The 3dσ level of FH⁹⁺ at R = 0.8 bohr

An electron in ℝ³ has H = −½Δ − 9/r_A − 1/r_B in atomic units, with A and B fixed 0.8 apart. In ξ = (r_A+r_B)/0.8 and η = (r_B−r_A)/0.8, 3dσ has axial angular momentum m = 0, no node in ξ and 2 nodes in η. We enclose the 3dσ eigenvalue E.

Bounds are rounded outwards (lower ones down, upper ones up). Gaps and percentages come from the printed numbers, unless stated otherwise.

At R = 0 the level is the 3d state of charge 10, at −50/9. 1sσ, 2pσ and 3dσ never cross, so at large R they end at −81/2 (n = 1 on A), −81/8 (n = 2 on A) and −9/2 (n = 3 on A), 3dσ with parabolic numbers n₁ = 0, n₂ = 2.

With E = −(25/8)p², 2r_Ar_B(H−E) splits into
X = −∂(ξ²−1)∂ + p²(ξ²−1) − 8ξ on ξ > 1 and Y = −∂(1−η²)∂ + p²(1−η²) − 6.4η on |η| < 1.
Let α be X's lowest eigenvalue, and β Y's third. Both grow with p, and they cancel at the p of 3dσ. So any p and λ with α ≥ λ ≥ −β prove E ≥ −(25/8)p², and the reverse inequalities prove the reverse.

For a lower bound take p = 1.395 and λ = −7.88, and put ν = 8/2p = 800/279 and x = 2.79(ξ−1). Expand in Laguerre functions, f = e^(−x/2) Σ cₖLₖ(x). X is the diagonal 5.58(k+1/2) − ν(ν−1) − 8, plus D†D with D = x d/dx + x/2 − 521/279. D†D is a sum of squares that link neighbouring k. Dropping the squares that reach k ≥ 3 can only lower X + 7.88. It leaves a diagonal tail ≥ 14.0 and this form, exact in the proof and rounded here:
−2.685c₀² + 2.895c₁² + 8.475c₂² + (1.867c₀ + c₁)² + (0.8674c₁ + 2c₂)².
Gaussian elimination, here and below on the exact form, gives the pivots 0.803 (c₀), 0.303 (c₁), 2.55 (c₂). Each negative one counts an eigenvalue under λ, and with no negative pivot, α ≥ −7.88.

On series Σ (2l+1)uₗPₗ(η) of Legendre polynomials, Y − 7.88 has the form Σ [(2l+1)(l²+l−14.28)uₗ² + 6.4(l+1)(uₗ−uₗ₊₁)² + 1.946025(l+1)(l+2)(uₗ−uₗ₊₂)²/(2l+3)]. Dropping the squares that reach l ≥ 6 leaves a tail ≥ 27.72 and this symmetric 6×6 band matrix:
l | diagonal | to l+1 | to l+2 | pivot
0 | −6.583 | −6.4 | −1.297 | −6.58
1 | −15.30 | −12.8 | −2.335 | −9.08
2 | −4.767 | −19.2 | −3.336 | 10.1
3 | 35.50 | −25.6 | −4.325 | 10.1
4 | 112.4 | −32 | – | 16.9
5 | 209.2 | – | – | 86.3
With 2 negative pivots, β ≥ 7.88 and E ≥ −(25/8)(1.395)² ≥ −6.082.

For an upper bound keep every square, but set the coefficients with k ≥ 3 or l ≥ 6 to zero, which can only raise α and β. At p = 1.385, λ = −7.92 and ν = 800/277, X + 7.92 gives
−2.763c₀² + 2.777c₁² + 8.317c₂² + (1.888c₀ + c₁)² + (0.8881c₁ + 2c₂)² + (−0.1119c₂)²,
which is about −2.0 at (c₀, c₁, c₂) = (11, −5, 1), so α < −7.92. Y − 7.92 gives Σ [(2l+1)(l²+l−14.32)uₗ² + 6.4(l+1)(uₗ−uₗ₊₁)² + 1.918225(l+1)(l+2)(uₗ−uₗ₊₂)²/(2l+3)]:
l | diagonal | to l+1 | to l+2 | pivot
0 | −6.641 | −6.4 | −1.279 | −6.64
1 | −15.46 | −12.8 | −2.302 | −9.29
2 | −5.033 | −19.2 | −3.288 | 9.62
3 | 35.12 | −25.6 | −4.263 | 7.95
4 | 117.2 | −32 | – | −6.21
5 | 253.3 | – | – | 633
With 3 negative pivots, β < 7.92 and E < −5.994.

Keeping N Laguerre and L Legendre terms, and tuning p, gives these bounds on E. The spreads are the distances between the two bounds on α, and on β, at the true p.
N | L | α spread | β spread | lower | upper | gap/(−E) | time
0 | 0 | – | – | −54.6 | none | – | 5 ms
2 | 4 | 0.1 | 1 | −7.05 | −5.80 | 21% | 7 ms
3 | 6 | 5×10⁻⁵ | 0.01 | −6.056 | −6.041 | 0.25% | 7 ms
3 | 8 | 5×10⁻⁵ | 1×10⁻⁵ | −6.042072 | −6.042010 | 0.0010% | 6 ms
4 | 10 | 1×10⁻⁶ | 2×10⁻⁹ | −6.0420303 | −6.0420292 | 1.8×10⁻⁵% | 8 ms
5 | 10 | 5×10⁻⁸ | 2×10⁻⁹ | −6.042029678 | −6.042029625 | 8.8×10⁻⁷% | 6 ms
The first row, with no squares, solves 2p + 4/p − 16/p² = 8.4. With long cuts but one whole group of squares omitted, the bound is −21.2 without 6.4(1−η) (251% too low), −8.40 without D†D (39% too low) and −7.37 without p²(1−η²) (22% too low).

Uncertified, the eigenfunctions of X and Y for 3dσ have ⟨ξ⟩ = 1.767, ⟨ξ²⟩ = 3.539, ⟨η⟩ = −0.313 and ⟨η²⟩ = 0.552. So ⟨1/r_A⟩ = (5/2)(1.767 − 0.313)/(3.539 − 0.552) = 1.22, ⟨1/r_B⟩ = (5/2)(1.767 + 0.313)/(3.539 − 0.552) = 1.74. Their unrounded values give ⟨−½Δ⟩ = 6.65 and, by the virial theorem, dE/dR = −0.76.

Stretching FH⁹⁺ in 3dσ, cuts that reach a gap of 0.01% before rounding give:
R | p | N | L | E
0.4 | 0.67 | 3 | 6 | [−5.6788, −5.6785]
0.8 | 1.4 | 3 | 7 | [−6.0426, −6.0419]
1.2 | 2.1 | 3 | 8 | [−6.0934, −6.0928]
2 | 3.3 | 3 | 10 | [−5.4662, −5.4659]
3 | 4.7 | 3 | 12 | [−4.9994, −4.9992]
6 | 9.2 | 3 | 16 | [−4.6995, −4.6993]
At R = 1.2 the level is below both its limits, so neither −50/9 nor −9/2 bounds it from below.